Certified bond orders and spin correlations of an acyclic C₁₀H₁₂ non-Kekulé diradical in the Hubbard model

The molecule is C₁₀H₁₂, with the SMILES [CH2]C=CC(=C)C([CH2])=CC=C. Its 10 carbons, numbered in that order, have one π orbital each, and the nine bonds are 1–2–3–4–5, 6–7, 8–9–10, 4–6 and 6–8. The Hamiltonian is H = −t Σ hᵢⱼ + U Σ nᵢ↑nᵢ↓, where hᵢⱼ = Σσ (c†ᵢσ cⱼσ + h.c.) hops along a bond. Here t = 1 and U = 1.5, so energies are in units of t.

Consider the lowest state of this finite lattice model with 10 π electrons and total spin S = Sᶻ = 0, or the equal mixture if there are several. We bound its expectation values of 11 local operators X, such as h₁₂, n₅↑n₅↓ and S₁·S₂. A bond's order is ⟨hᵢⱼ⟩/2.

Bounds are rounded outwards (lower ones down, upper ones up). Ratios and percentages come from the printed numbers.

The Hückel levels are ±2.127, ±1.576, ±1.197, ±0.747 and 0 (twice), so 10 free electrons leave an open shell, with two in the two orbitals at 0. A Lanczos vector of spin 0 over 63,504 determinants shows that the lowest singlet has ⟨H⟩ ≤ −8.2751, against −7.9148 for the best determinant found, a correlation energy of 0.3603. So that singlet's ⟨X⟩ lies between the least and greatest values over all moments that obey its ceiling on ⟨H⟩, make ⟨A†B⟩ a positive semidefinite matrix, and have ⟨A†Z⟩ = 0 for Z = Σnᵢ − 10 and the total Sᶻ and S⁺. They are also invariant under spin rotations, particle–hole conjugation and the symmetry (1↔10, 2↔9, 3↔8, 4↔6, 5↔7). A and B run over 1, cᵢσ, nᵢ, nᵢ↑nᵢ↓, cᵢ↑cᵢ↓ and the spins Sᵢ and the families below, together with adjoints, spin-rotated images and i ↔ j.

level | added | moments | ⟨H⟩ ≥ | room under the ceiling | room/correlation energy | seconds for all X
1 | nᵢ↓cᵢ↑ on the 10 atoms | 155 | −8.7415 | 0.4664 | 129% | 1.1
2 | Sᶻᵢcⱼ↑ + S⁻ᵢcⱼ↓ on the 9 bonds; Sᶻᵢcₖ↑ + S⁻ᵢcₖ↓ on the 10 pairs i, k two bonds apart | 460 | −8.3739 | 0.0988 | 27% | 4.2
3 | c†ᵢσ cⱼσ′ and cᵢσ cⱼσ′ on the 9 bonds; c†ⱼ↓cᵢ↑cᵢ↓ on the 9 bonds; nᵢcⱼ↑ on the 9 bonds | 1046 | −8.3330 | 0.0579 | 16% | 24
4 | stationarity conditions, ⟨[H, A†B]⟩ = 0, true of any eigenstate, for A and B of the form cᵢ↑ or nᵢ↓cᵢ↑ | 1046 | −8.3264 | 0.0513 | 14% | 25

Each end of each interval on ⟨X⟩ has its own verified certificate.

X | level 1 | level 2 | level 3 | level 4 | symmetry-averaged trial state
h₁₂ | [0.82, 1.90] | [1.15, 1.72] | [1.235, 1.682] | [1.393, 1.591] | 1.498
h₂₃ | [0.48, 1.67] | [0.84, 1.44] | [0.890, 1.369] | [1.010, 1.210] | 1.123
h₃₄ | [0.39, 1.58] | [0.77, 1.35] | [0.824, 1.280] | [0.943, 1.167] | 1.048
h₄₅ | [0.69, 1.84] | [1.03, 1.62] | [1.116, 1.573] | [1.237, 1.485] | 1.379
h₄₆ | [−0.09, 1.44] | [0.36, 1.09] | [0.476, 1.018] | [0.632, 0.803] | 0.728
h₁₂ − h₄₆ | [−0.24, 1.71] | [0.25, 1.19] | [0.363, 1.080] | [0.643, 0.911] | 0.770
n₄↑n₄↓ | [0.09, 0.33] | [0.155, 0.246] | [0.1657, 0.2354] | [0.1928, 0.2132] | 0.2020
n₅↑n₅↓ | [0.01, 0.31] | [0.078, 0.194] | [0.090, 0.182] | [0.115, 0.162] | 0.140
S₁·S₂ | [−0.65, 0.65] | [−0.44, −0.19] | [−0.414, −0.228] | [−0.369, −0.296] | −0.330
S₁·S₃ | [−0.66, 0.66] | [0.004, 0.140] | [0.030, 0.132] | [0.041, 0.117] | 0.084
S₄·S₆ | [−0.61, 0.61] | [−0.19, 0.03] | [−0.164, 0.005] | [−0.129, −0.009] | −0.070

Level 2 proves that bond 1–2 has a higher order than 4–6 and that the spins on atoms 1 and 3 are ferromagnetically correlated. Subtracting level 4's intervals of h₁₂ and h₄₆ would give [0.590, 0.959], 1.38 times as wide as bounding the difference itself. Stationarity narrows the intervals by 25% for S₁·S₃ up to 71% for n₄↑n₄↓.

A worse trial state raises the ceiling. At level 3 the interval for h₄₆ then grows like this:

ceiling raised by | room | interval | width/√room
0 | 0.0579 | [0.476, 1.018] | 2.3
0.06 | 0.1179 | [0.354, 1.126] | 2.2
0.2 | 0.2579 | [0.155, 1.291] | 2.2
0.9 | 0.9579 | [−0.443, 1.692] | 2.2

From the first row to the third, the width goes as the room to the power 0.50, near the ½ expected if the least energy at fixed ⟨X⟩ is quadratic in ⟨X⟩.